Ground-state bootstrap of a chain of quartic oscillators

On the whole of ℝ⁴, with ħ = 1, H = ½(p_x² + p_y² + p_z² + p_w²) + V and
  V = 0.1(x⁴ + y⁴ + z⁴ + w⁴) + y²z² + 2[(x² − y²)² + (z² − w²)²].
Bound the ground energy E₀ on both sides.

Bounds, including derived ones, are rounded outwards (lower ones down, upper ones up). Widths, growth factors and percentages come from the printed numbers, and keep two significant digits.

Expanded, V = 2.1x⁴ − 4x²y² + 2.1y⁴ + y²z² + 2.1z⁴ − 4z²w² + 2.1w⁴. The ground state is invariant under w → −w, z → −z, y → −y, x → −x and (x, y, z, w) → (w, z, y, x). The partial derivatives of V are
  V_x = 8.4x³ − 8xy²
  V_y = −8x²y + 8.4y³ + 2yz²
  V_z = 2y²z + 8.4z³ − 8zw²
  V_w = −8z²w + 8.4w³
Stationarity, ⟨[H, O]⟩ = 0, gives
  O = xp_x: ⟨p_x²⟩ = 8.4⟨x⁴⟩ − 8⟨x²y²⟩
  O = yp_y: ⟨p_y²⟩ = −8⟨x²y²⟩ + 8.4⟨y⁴⟩ + 2⟨y²z²⟩
So E₀ = ⟨ε⟩, with ε = 6.3x⁴ − 12x²y² + 6.3y⁴ + 3y²z² + 6.3z⁴ − 12z²w² + 6.3w⁴.

Every state has ⟨O†O⟩ ≥ 0, and the ground state also has ⟨O†[H, O]⟩ ≥ 0, as O cannot lower its energy. For O = ∂_x + W, with a polynomial W, these are ⟨P⟩ ≥ 0 and ⟨N⟩ ≥ 0, where
  P = xV_x + W² − W_x, N = ½V_xx − 2WV_x + 0.5|∇W|², and likewise in the other variables.

From below:
  O = ∂_x + 0.7x: P₁ = 8.4x⁴ − 8x²y² + 0.49x² − 0.7
  O = ∂_y + 0.8y: P₂ = −8x²y² + 8.4y⁴ + 2y²z² + 0.64y² − 0.8
  O = ∂_z + 0.8z: P₃ = 2y²z² + 8.4z⁴ − 8z²w² + 0.64z² − 0.8
  O = ∂_w + 0.7w: P₄ = −8z²w² + 8.4w⁴ + 0.49w² − 0.7
  ε − 0.5P₁ − 0.5P₂ − 0.5P₃ − 0.5P₄ = 2.1x⁴ − 4x²y² + 2.1y⁴ + y²z² + 2.1z⁴ − 4z²w² + 2.1w⁴ − 0.245x² − 0.32y² − 0.32z² − 0.245w² + 1.5
This equals 1 + 0.62y²z² + vᵀGv, where the positive pivots of G's Gaussian elimination show that it is a sum of squares:
  v = (w², z², y², x², 1), G = [2.1, −2, 0, 0, −0.1225; −2, 2.1, 0.19, 0, −0.16; 0, 0.19, 2.1, −2, −0.16; 0, 0, −2, 2.1, −0.1225; −0.1225, −0.16, −0.16, −0.1225, 0.5], pivots ≈ 2.1, 0.20, 1.9, 0.011, 0.088
Hence E₀ ≥ 1.

From above:
  O = ∂_x + 5.9x: N₅ = −99.12x⁴ + 94.4x²y² + 12.6x² − 4y² + 17.405
  O = ∂_y + 6y: N₆ = 96x²y² − 100.8y⁴ − 24y²z² − 4x² + 12.6y² + z² + 18
  O = ∂_z + 6z: N₇ = −24y²z² − 100.8z⁴ + 96z²w² + y² + 12.6z² − 4w² + 18
  O = ∂_w + 5.9w: N₈ = 94.4z²w² − 99.12w⁴ − 4z² + 12.6w² + 17.405
  −ε − 0.086N₅ − 0.085N₆ − 0.085N₇ − 0.086N₈ = 2.22432x⁴ − 4.2784x²y² + 2.268y⁴ + 1.08y²z² + 2.268z⁴ − 4.2784z²w² + 2.22432w⁴ − 0.7436x² − 0.812y² − 0.812z² − 0.7436w² − 6.05366
This equals −9.2 + 0.66y²z² + vᵀGv:
  v = (w², z², y², x², 1), G = [2.22432, −2.1392, 0, 0, −0.3718; −2.1392, 2.268, 0.21, 0, −0.406; 0, 0.21, 2.268, −2.1392, −0.406; 0, 0, −2.1392, 2.22432, −0.3718; −0.3718, −0.406, −0.406, −0.3718, 3.14634], pivots ≈ 2.2, 0.21, 2.1, 0.0014, 0.25
Hence E₀ ≤ 9.2.

Give weight 1 to x, y, z and w and weight 2 to each momentum. Both conditions, for all O up to a total weight, and stationarity, for products of two such O, form a semidefinite program in the moments. Its least and greatest ⟨H⟩ bound E₀, and its duals are checked exactly. The width between the bounds is relative to the zero-point energy, E₀ − min V ≈ 2.96.

constraints | free moments | lower | upper | width | seconds
⟨V⟩ with position moments only | 8 | 0 | none | — | 0.07
weight 2, without ⟨O†[H, O]⟩ ≥ 0 | 8 | 1.09 | none | — | 0.1
weight 2 (19 operators) | 8 | 1.09 | 8.94 | 2.7 | 0.1
weight 3 (55 operators) | 22 | 2.928 | 3.35 | 0.14 | 0.5
weight 4 (140 operators) | 51 | 2.9563 | 2.970 | 0.0046 | 2
weight 5 (316 operators) | 109 | 2.957534 | 2.95772 | 6.3×10⁻⁵ | 7
weight 6 (660 operators) | 216 | 2.9575524 | 2.95755521 | 9.5×10⁻⁷ | 86

Trial states give E₀ ≤ 3.016 (Hartree product) and E₀ ≤ 2.9575564 (15 oscillator states a variable). The bootstrap's upper bound passes the first at weight 4.

With constraints left out at weight 4, each bound's distance from the opposite end of the best interval, [2.9575524, 2.95755521], grows by the factor in brackets:

restriction | lower | upper
no product of two momenta | 2.9515 (×4.8) | 2.973 (×1.2)
no O above weight 2 mixes variables | 2.45 (×400) | 4.93 (×160)
no O above weight 2 mixes three variables | 2.9561 (×1.2) | 2.971 (×1.1)
⟨O†[H, O]⟩ ≥ 0 only to weight 3, stationarity kept | 2.928 (×24) | 3.35 (×32)
no O of weight 4 acts on y or z | 2.935 (×18) | 3.23 (×22)

The same constraints bound other means. The further columns are uncertified.

mean of | certified at weight 4 | a loose optimum at weight 2, without ⟨O†[H, O]⟩ ≥ 0 | Hartree product state
x² | [0.2764, 0.2809] | 0.70 | 0.27
y² | [0.2665, 0.2703] | 0.67 | 0.26
x²y² | [0.0934, 0.0960] | 0.89 | 0.068
y²w² | [0.0724, 0.0760] | 0.041 | 0.068
x⁴ | [0.2047, 0.2074] | 0.89 | 0.18
p_x² | [0.9696, 0.9772] | 0.36 | 0.99

O = x − 0.12x³ + 0.21xy² − 0.01xz² has zero mean, ⟨O[H, O]⟩ ≤ 0.4731 and ⟨O²⟩ ≥ 0.2678, so E₁ − E₀ ≤ 1.767 (diagonalization gives 1.736). The variance of y is at least 0.266, so the dipole sum rule makes its polarizability at least 4 × 0.266² ≥ 0.283. A Gaussian with variances 0.24, 0.24, 0.24 and 0.24 gives E₀ ≤ 3.132, above the best upper bound by 5.9% of the zero-point energy.